Exactly solvable pieces for the mixed-spin (1, 1/2) Heisenberg model on the prismatic pentagonal lattice, J = (1, 1/2, 1/2)

Spins 1 (A sites) and 1/2 (B sites) sit on the infinite prismatic pentagonal lattice (the dual of the tiling 3³.4²). Its 2D cell has three sites (A, B1, B2), and B2(−1,0) is B2 shifted by (−1,0) cells. Each cell's five bonds form three symmetry classes:
class 1, J₁ = 1: B1–B2, B1–B2(−1,0) (making chains)
class 2, J₂ = 1/2: A–B1, A–B2(0,−1) (making three-site paths)
class 3, J₃ = 1/2: A–A(1,0) (making chains)
H = Σ J Sᵢ·Sⱼ counts each bond once, with ħ = 1. Bound the ground-state energy per site, e.

Decimal bounds are rounded outwards (lower ones down, upper ones up). Gaps and percentages come from the printed numbers.

Let cₖ be the mean of ⟨S·S⟩ over class k. The classes have 2/3, 2/3 and 1/3 bonds per site, so e = (2/3)c₁ + (1/3)c₂ + (1/6)c₃. An operator inequality on a small piece, averaged over its symmetry copies, constrains c₁, c₂ and c₃ in any state. Minimizing e under such constraints gives a lower bound. A piece's sites are numbered as listed, and a sum of spins shares its letter with its quantum number.

Single bonds allow −3/4 ≤ c₁ ≤ 1/4 for spins 1/2 and 1/2, −1 ≤ c₂ ≤ 1/2 for spins 1/2 and 1 and −2 ≤ c₃ ≤ 1 for spins 1 and 1, so e ≥ −7/6, with the optimum c = (−3/4, −1, −2).

Stars.
(a) On the two-arm star {B1, B2, B2(−1,0)}, K = S₂+S₃ and T = S₁+K give S₁·K = (1/2)T(T+1) − (1/2)K(K+1) − 3/8, with minimum −1 at (K, T) = (1, 1/2) (next 0 at (0, 1/2), then 1/2 at (1, 3/2)). Its two bonds of class 1 give 2c₁ ≥ −1, which the last optimum's −3/2 violates.
(b) On the three-arm star {A, B1, A(1,0), A(−1,0)}, K = S₂+S₃+S₄ and T = S₁+K give S₁·K = (1/2)T(T+1) − (1/2)K(K+1) − 1, with minimum −7/2 at (K, T) = (5/2, 3/2) (next −5/2 at (3/2, 1/2)). Its bonds 1–2 (class 2) and 1–3, 1–4 (class 3) give c₂ + 2c₃ ≥ −7/2, which the last optimum's −5 violates.
(c) On the three-arm star {B1, B2, B2(−1,0), A}, K = S₂+S₃+S₄ and T = S₁+K give S₁·K = (1/2)T(T+1) − (1/2)K(K+1) − 3/8, with minimum −3/2 at (K, T) = (2, 3/2) (next −1 at (1, 1/2), then 0 at (0, 1/2)). Its bonds 1–2, 1–3 (class 1) and 1–4 (class 2) give 2c₁ + c₂ ≥ −3/2, which the last optimum's −5/2 violates.
By (a), (b) and (c), e = (1/12)(2c₁) + (1/12)(c₂ + 2c₃) + (1/4)(2c₁ + c₂) ≥ −1/12 − 7/24 − 3/8 = −3/4, now at c = (−1/2, −1/2, −3/2).

Trial states give upper bounds.
Point the spins in a plane, with A at 0°, B1 at 180°, B2 at 75°, and turn them by 150° and 255° per cell along the two axes. Then c₁ = (1/4)cos 105°, c₂ = (1/2)cos 180° and c₃ = cos 150°, so e ≤ −0.3541.
Put B1 and B2 down and A up, reversing with each step along the first axis. Then 1 of 2, 2 of 2 and 1 of 1 bonds are antiparallel, so c = (0, −1/2, −1) and e ≤ −1/3 < −0.3333.
On each antiparallel bond, with i up and j down, now apply exp(−2iθ SˣᵢSʸⱼ), and write s = sin θ, u = cos θ. These gates commute, and a partner of spin S shortens a site's mean spin by u^(2S). Summing 2S over a site's partners gives m = 6 (A) and 3 (B1, B2). With g = uᵐ⁻¹, a gated bond's ⟨S·S⟩ is multiplied by gᵢgⱼ + s(gᵢ + gⱼ), and any other's by u^(2S) for each partner that its ends don't share:
  c₁ = −(1/8)u⁴ + (1/8)u⁶ − (1/4)su²
  c₂ = −(1/2)u⁷ − (1/2)su² − (1/2)su⁵
  c₃ = −u¹⁰ − 2su⁵
At s = 0.25, c ≈ (−0.0655, −0.6225, −1.1497) and e ≤ −0.4427.
Or isolate the bond {A, A(1,0)} and the bonds {B1, B2} and {B1(0,1), B2(0,1)}, repeated by (2,0) and (1,−1). Rotation-averaged ground states make all other bonds vanish. So e ≤ (−1 − 2 × 3/4)/6 = −5/12 < −0.4166.

Each row keeps the pieces above it, except in the last column. Gaps run from the exact fractions above to the −0.4427 of the gated state, relative to its magnitude.
pieces added | inequalities kept for these pieces (the strongest for each left side) | e ≥ | gap | e ≥ from these and single bonds
single bonds | 6 | −1.1667 | 164% | −1.1667
stars | 8 | −0.7500 | 69% | −0.7500
Of the inequalities kept in all rows together, five aren't printed above, as no bound in the table needs them.

So −0.7500 ≤ e ≤ −0.4427. The gated state leaves slack 0.8690 in (a), 0.5781 in (b) and 0.7465 in (c). Multiplied by 1/12, 1/12 and 1/4, that is 23.6%, 15.7% and 60.7% of the gap of 0.3073. With e ≤ −0.4427, the inequalities above force −0.500 ≤ c₁ ≤ 0.149; c₃ ≤ 0.344.